Sturm sequences for two spins 5/2 in opposite fields

Two spins 5/2 with total Sᶻ = 0 have H = JS₁ᶻS₂ᶻ + b(S₁ᶻ − S₂ᶻ) + g(S₁⁺S₂⁻ + h.c.). Enclose the two lowest levels E₀ and E₁ for
  (a) J = 1, b = 1, g = 1
  (b) J = −2, b = −1, g = 1
  (c) J = 3, b = 4, g = 1
  (d) J = −1, b = 4, g = 3

Bounds are rounded outwards (lower ones down, upper ones up). Percentages come from the rounded numbers as printed, and are rounded up.

(a) In the states with S₁ᶻ = k − 5/2, for k = 0 to 5, H is tridiagonal, and the squared element from k to k + 1 is cₖ = g²(k + 1)²(5 − k)². The diagonal is d = (−11.25, −5.25, −1.25, 0.75, 0.75, −1.25), and c = (25, 64, 81, 64, 25). With √c ≤ (5, 8, 9, 8, 5), Gershgorin gives E₀ ≥ −18.25. Gaussian elimination writes H − E as a sum of squares, weighted by the pivots q₀ = d₀ − E and qₖ₊₁ = dₖ₊₁ − E − cₖ/qₖ. By Sylvester's law of inertia, as many are negative as there are levels below E. They are exact fractions, shown rounded:
E | pivots (rounded) | levels below E
−16.7 | 5.45, 6.86, 6.12, 4.22, 2.30, 4.58 | 0
−16.6 | 5.35, 6.68, 5.77, 3.30, −2.05, 27.57 | 1
−11.9 | 0.65, −31.81, 12.66, 6.25, 2.41, 0.30 | 1
−11.8 | 0.55, −38.90, 12.20, 5.91, 1.72, −4.01 | 2
So −16.7 < E₀ < −16.6 and −11.9 < E₁ < −11.8. E₁ − E₀ is 4.8 to within 2.1%.

(b) The diagonal is d = (17.5, 7.5, 1.5, −0.5, 1.5, 7.5), and c = (25, 64, 81, 64, 25). With √c ≤ (5, 8, 9, 8, 5), Gershgorin gives E₀ ≥ −17.5.
E | pivots (rounded) | levels below E
−12.8 | 30.30, 19.47, 11.01, 4.95, 1.36, 1.90 | 0
−12.7 | 30.20, 19.37, 10.90, 4.77, 0.77, −12.17 | 1
−2.9 | 20.40, 9.17, −2.58, 33.85, 2.51, 0.44 | 1
−2.8 | 20.30, 9.07, −2.76, 31.68, 2.28, −0.67 | 2
So −12.8 < E₀ < −12.7 and −2.9 < E₁ < −2.8. E₁ − E₀ is 9.9 to within 1.1%.

(c) The diagonal is d = (−38.75, −18.75, −4.75, 3.25, 5.25, 1.25), and c = (25, 64, 81, 64, 25). With √c ≤ (5, 8, 9, 8, 5), Gershgorin gives E₀ ≥ −43.75.
E | pivots (rounded) | levels below E
−40.1 | 1.35, 2.83, 12.75, 37.00, 43.62, 40.78 | 0
−40 | 1.25, 1.25, −15.95, 48.33, 43.93, 40.68 | 1
−22 | −16.75, 4.74, 3.76, 3.68, 9.86, 20.71 | 1
−21.9 | −16.85, 4.63, 3.34, 0.88, −45.20, 23.70 | 2
So −40.1 < E₀ < −40 and −22 < E₁ < −21.9. E₁ − E₀ is 18.1 to within 0.6%.

(d) The diagonal is d = (−13.75, −9.75, −3.75, 4.25, 14.25, 26.25), and c = (225, 576, 729, 576, 225). With √c ≤ (15, 24, 27, 24, 15), Gershgorin gives E₀ ≥ −54.75.
E | pivots (rounded) | levels below E
−44.3 | 30.55, 27.19, 19.36, 10.90, 5.70, 31.07 | 0
−44.2 | 30.45, 27.06, 19.16, 10.41, 3.12, −1.55 | 1
−23.2 | 9.45, −10.36, 75.05, 17.74, 4.97, 4.22 | 1
−23.1 | 9.35, −10.71, 73.11, 17.38, 4.21, −4.14 | 2
So −44.3 < E₀ < −44.2 and −23.2 < E₁ < −23.1. E₁ − E₀ is 21.1 to within 0.5%.